Single positivity conditions for spinless fermions on a graph of six sites and nine bonds

The c are fermion operators, and n = c†c. There are N particles. Enclose the lowest eigenvalue E₀ of
  H = 3n₁n₂ + 3n₂n₃ + 3n₂n₄ + 2n₃n₄ + 2n₃n₅ + 2n₃n₆ + 2n₄n₅ + 2n₄n₆ + 2n₅n₆ − (c†₁c₂ + c†₂c₃ + c†₂c₄ + c†₃c₄ + c†₃c₅ + c†₃c₆ + c†₄c₅ + c†₄c₆ + c†₅c₆ + h.c.); N = 2

Bounds are rounded outwards (lower ones down, upper ones up). Percentages come from the rounded numbers as printed.

H is unchanged by complex conjugation and the site permutations (3 4) and (5 6). Average the ground state over the group that these generate, and write ≃ between operators that then have equal means. Then H ≃ −2c†₁c₂ − 4c†₂c₃ − 2c†₃c₄ − 8c†₃c₅ − 2c†₅c₆ + 3n₁n₂ + 6n₂n₃ + 2n₃n₄ + 8n₃n₅ + 2n₅n₆. The aim is to write this as a constant plus positive multiples of operators P with ⟨P⟩ ≥ 0. Below, |A|² is A†A. The standard conditions D, Q and G are A†A for A made of cc, c†c† and c†c, while T1 and T2 are A†A + AA† for ccc and c†cc.

With inequalities on single sites and bonds, the operators are
  P₁ = 2 − Σn ≃ 2 − n₁ − n₂ − 2n₃ − 2n₅ (mean 0)
  P₂ = n₁n₂ (D)
  P₃ = |3n₁(1 − n₂) − c†₁c₂|² = 9n₁ + n₂ − 10n₁n₂ − (3c†₁c₂ + h.c.) ≃ 9n₁ + n₂ − 6c†₁c₂ − 10n₁n₂
  P₄ = n₂n₃ (D)
  P₅ = |n₂(1 − n₃) − c†₂c₃|² = n₂ + n₃ − 2n₂n₃ − (c†₂c₃ + h.c.) ≃ n₂ + n₃ − 2c†₂c₃ − 2n₂n₃
  P₆ = |2n₂(1 − n₃) − c†₂c₃|² = 4n₂ + n₃ − 5n₂n₃ − (2c†₂c₃ + h.c.) ≃ 4n₂ + n₃ − 4c†₂c₃ − 5n₂n₃
  P₇ = n₃n₄ (D)
  P₈ = (1 − n₃)(1 − n₄) = 1 − n₃ − n₄ + n₃n₄ ≃ 1 − 2n₃ + n₃n₄ (Q)
  P₉ = |n₃(1 − n₄) − c†₃c₄|² = n₃ + n₄ − 2n₃n₄ − (c†₃c₄ + h.c.) ≃ 2n₃ − 2c†₃c₄ − 2n₃n₄
  P₁₀ = n₃n₅ (D)
  P₁₁ = |n₃(1 − n₅) − c†₃c₅|² = n₃ + n₅ − 2n₃n₅ − (c†₃c₅ + h.c.) ≃ n₃ + n₅ − 2c†₃c₅ − 2n₃n₅
  P₁₂ = n₅n₆ (D)
  P₁₃ = |n₅(1 − n₆) − c†₅c₆|² = n₅ + n₆ − 2n₅n₆ − (c†₅c₆ + h.c.) ≃ 2n₅ − 2c†₅c₆ − 2n₅n₆
Then 6H ≃ 18P₁ + 38P₂ + 2P₃ + 62P₄ + 8P₅ + 2P₆ + 19P₇ + 5P₈ + 6P₉ + 96P₁₀ + 24P₁₁ + 24P₁₂ + 6P₁₃ − 41, so E₀ ≥ −41/6 ≥ −6.8334.

Allowing triangles and tetrahedra too, the new operators are
  P₁₄ = (1 − n₁)(1 − n₂) = 1 − n₁ − n₂ + n₁n₂ (Q)
  P₁₅ = |n₁(1 − n₂) − c†₁c₂|² = n₁ + n₂ − 2n₁n₂ − (c†₁c₂ + h.c.) ≃ n₁ + n₂ − 2c†₁c₂ − 2n₁n₂
  P₁₆ = |c†₂ + c†₃ + c†₄|² = 3 − n₂ − n₃ − n₄ − (c†₂c₃ + c†₂c₄ + c†₃c₄ + h.c.) ≃ 3 − n₂ − 2n₃ − 4c†₂c₃ − 2c†₃c₄
  P₁₇ = |2c₂ − c₃ − 2c₄|² = 4n₂ + n₃ + 4n₄ − (2c†₂c₃ + 4c†₂c₄ − 2c†₃c₄ + h.c.) ≃ 4n₂ + 5n₃ − 12c†₂c₃ + 4c†₃c₄
  P₁₈ = n₂n₃n₄ + (1 − n₂)(1 − n₃)(1 − n₄) = 1 − n₂ − n₃ − n₄ + n₂n₃ + n₂n₄ + n₃n₄ ≃ 1 − n₂ − 2n₃ + 2n₂n₃ + n₃n₄ (T1)
  P₁₉ = |c†₃ + c†₄ + c†₅ + c†₆|² = 4 − n₃ − n₄ − n₅ − n₆ − (c†₃c₄ + c†₃c₅ + c†₃c₆ + c†₄c₅ + c†₄c₆ + c†₅c₆ + h.c.) ≃ 4 − 2n₃ − 2n₅ − 2c†₃c₄ − 8c†₃c₅ − 2c†₅c₆
  P₂₀ = |c₃ + c₄ − c₅ − c₆|² = n₃ + n₄ + n₅ + n₆ + (c†₃c₄ − c†₃c₅ − c†₃c₆ − c†₄c₅ − c†₄c₆ + c†₅c₆ + h.c.) ≃ 2n₃ + 2n₅ + 2c†₃c₄ − 8c†₃c₅ + 2c†₅c₆
  P₂₁ = |c₃ − c₄ + c₅ − c₆|² = n₃ + n₄ + n₅ + n₆ − (c†₃c₄ − c†₃c₅ + c†₃c₆ + c†₄c₅ − c†₄c₆ + c†₅c₆ + h.c.) ≃ 2n₃ + 2n₅ − 2c†₃c₄ − 2c†₅c₆
  P₂₂ = (n₃ + n₄ + n₅ + n₆ − 1)(n₃ + n₄ + n₅ + n₆ − 2) = 2 − 2n₃ − 2n₄ − 2n₅ − 2n₆ + 2n₃n₄ + 2n₃n₅ + 2n₃n₆ + 2n₄n₅ + 2n₄n₆ + 2n₅n₆ ≃ 2 − 4n₃ − 4n₅ + 2n₃n₄ + 8n₃n₅ + 2n₅n₆ (consecutive integers)
Then 14H ≃ 56P₂ + 56P₄ + 6P₉ + 8P₁₀ + 2P₁₂ + 14P₁₄ + 14P₁₅ + 2P₁₆ + 4P₁₇ + 14P₁₈ + 4P₁₉ + 10P₂₀ + 20P₂₁ + 13P₂₂ − 76, so E₀ ≥ −38/7 ≥ −5.4286.

For an upper bound, fill the orthogonal orbitals (4, 2, −1, −1, −2, −2) and (1, 1, 1, 1, 1, 1). Then γᵢⱼ = ⟨c†ᵢcⱼ⟩ is the sum of vᵢvⱼ/|v|² over the orbitals v, so γ₁₁ = 7/10, γ₂₂ = γ₅₅ = γ₆₆ = γ₅₆ = 3/10, γ₃₃ = γ₄₄ = γ₃₄ = 1/5, γ₁₂ = 13/30, γ₂₃ = γ₂₄ = 1/10, γ₃₅ = γ₃₆ = γ₄₅ = γ₄₆ = 7/30. By Wick's theorem, ⟨nᵢnⱼ⟩ = γᵢᵢγⱼⱼ − γᵢⱼ², so ⟨n₁n₂⟩ = 1/45, ⟨n₂n₃⟩ = ⟨n₂n₄⟩ = 1/20, ⟨n₃n₄⟩ = ⟨n₅n₆⟩ = 0, ⟨n₃n₅⟩ = ⟨n₃n₆⟩ = ⟨n₄n₅⟩ = ⟨n₄n₆⟩ = 1/180. This gives −2·(13/30) − 4·(1/10) − 2·(1/5) − 8·(7/30) − 2·(3/10) = −62/15 from the hopping and 3·(1/45) + 6·(1/20) + 8·(1/180) = 37/90 from the interaction. So ⟨H⟩ = −67/18 ≤ −3.7222.

Hence −5.4286 ≤ E₀ ≤ −3.7222, a gap of 41% of the energy that the trial state gains by hopping (4.133). Numerically (uncertified) E₀ ≈ −3.8030, so the lower bound has 95% of the slack.